9 repelling beads joined by 12 springs

Classical beads a to i move in three dimensions. Each of the springs ab, ah, ai, bc, bg, cd, cg, de, di, ef, fg, fh has the energy r²/2, and each of the 36 pairs of beads adds 1/r, r being their distance. Springs can cross. Enclose the lowest energy E₀.

Bounds are rounded outwards (lower ones down, upper ones up), the best c down, and energies in other dimensions up. Gaps come from the printed bounds.

For any w > 0, 1/r ≥ m(w) − wr²/2 with m = (3/2)w^(1/3), and equality at w = 1/r³. Giving each pair a weight w leaves Σ m(w) plus a quadratic form in the positions, with the matrix Ω = L − L(w), where L is the springs' graph Laplacian and L(w) that of the weights. So Ω ⪰ 0 proves E₀ ≥ Σ m(w).

Equal weights. The degrees are 3, 3, 3, 3, 2, 3, 3, 2, 2, and det(λ − L) = λ(λ − 3)²(λ² − 6λ + 6)³. Its lowest nonzero root, 1.2679, must cover the eigenvalue 9w of L(w), so w = 0.1408 (rounded down) and E₀ ≥ 28.09.

Paths. There are 12, 18, 6 pairs at graph distances D = 1, 2, 3. Try w = c/D³. By Cauchy–Schwarz a pair's r² is at most D times the sum of r² along a shortest path, so it loads each spring there by c/D², shared equally among such paths. The loads, divided by c, are
ab cd fg: 1 + 4/4 + 1/9 = 2.1111
ah ai de di ef fh: 1 + 3/4 + 2/9 = 1.9722
bc bg cg: 1 + 2/4 + 1/9 = 1.6111
Loads up to 1 keep Ω ⪰ 0, so c ≈ 0.4737. The unrounded c gives m ≈ 1.1693, 0.5846, 0.3898 and E₀ ≥ 26.89. Testing Ω directly allows c = 0.615, for 29.33.

Free weights. E is convex in the Gram matrix of the beads, so its minimum in 8 dimensions is easy to find, and its unrounded distances give the best w, here rounded down.
pairs | D | r | w | m
ab cd fg | 1 | 1.371 | 0.387 | 1.09310
ah ai de di ef fh | 1 | 1.328 | 0.427 | 1.12954
bc bg cg | 1 | 1.158 | 0.644 | 1.29535
ac ag bd bf cf dg | 2 | 2.061 | 0.114 | 0.72732
ad af df | 2 | 2.043 | 0.117 | 0.73365
bh bi ce ci eg gh | 2 | 2.062 | 0.113 | 0.72519
eh ei hi | 2 | 2.266 | 0.0859 | 0.66184
ae dh fi | 3 | 2.528 | 0.0618 | 0.59304
be ch gi | 3 | 2.622 | 0.0554 | 0.57182
Ω has the diagonal 1.235, 0.816, 0.816, 1.235, 0.631, 1.235, 0.816, 0.631, 0.631, and exact elimination finds only the positive pivots 1.24, 0.511, 0.630, 0.732, 0.263, 0.02, 0.005, 0.002. So E₀ ≥ 30.338. Weights of 14 digits (<0.01 s) give 30.361890, and with the best of 150 descents in 3D,
30.361890 ≤ E₀ ≤ 30.361891.

Relative to the upper bound, the gap is 7.5% with equal weights, 11% with paths, 3.4% with the best c and under 0.0001% with free weights. The relaxed optimum spans 3 dimensions (numerically), with Σx² = 5.32, 5.32, 4.79 along its principal axes. The best energies found in 1D (41.2257) and in 2D (32.1697) obey the same bound.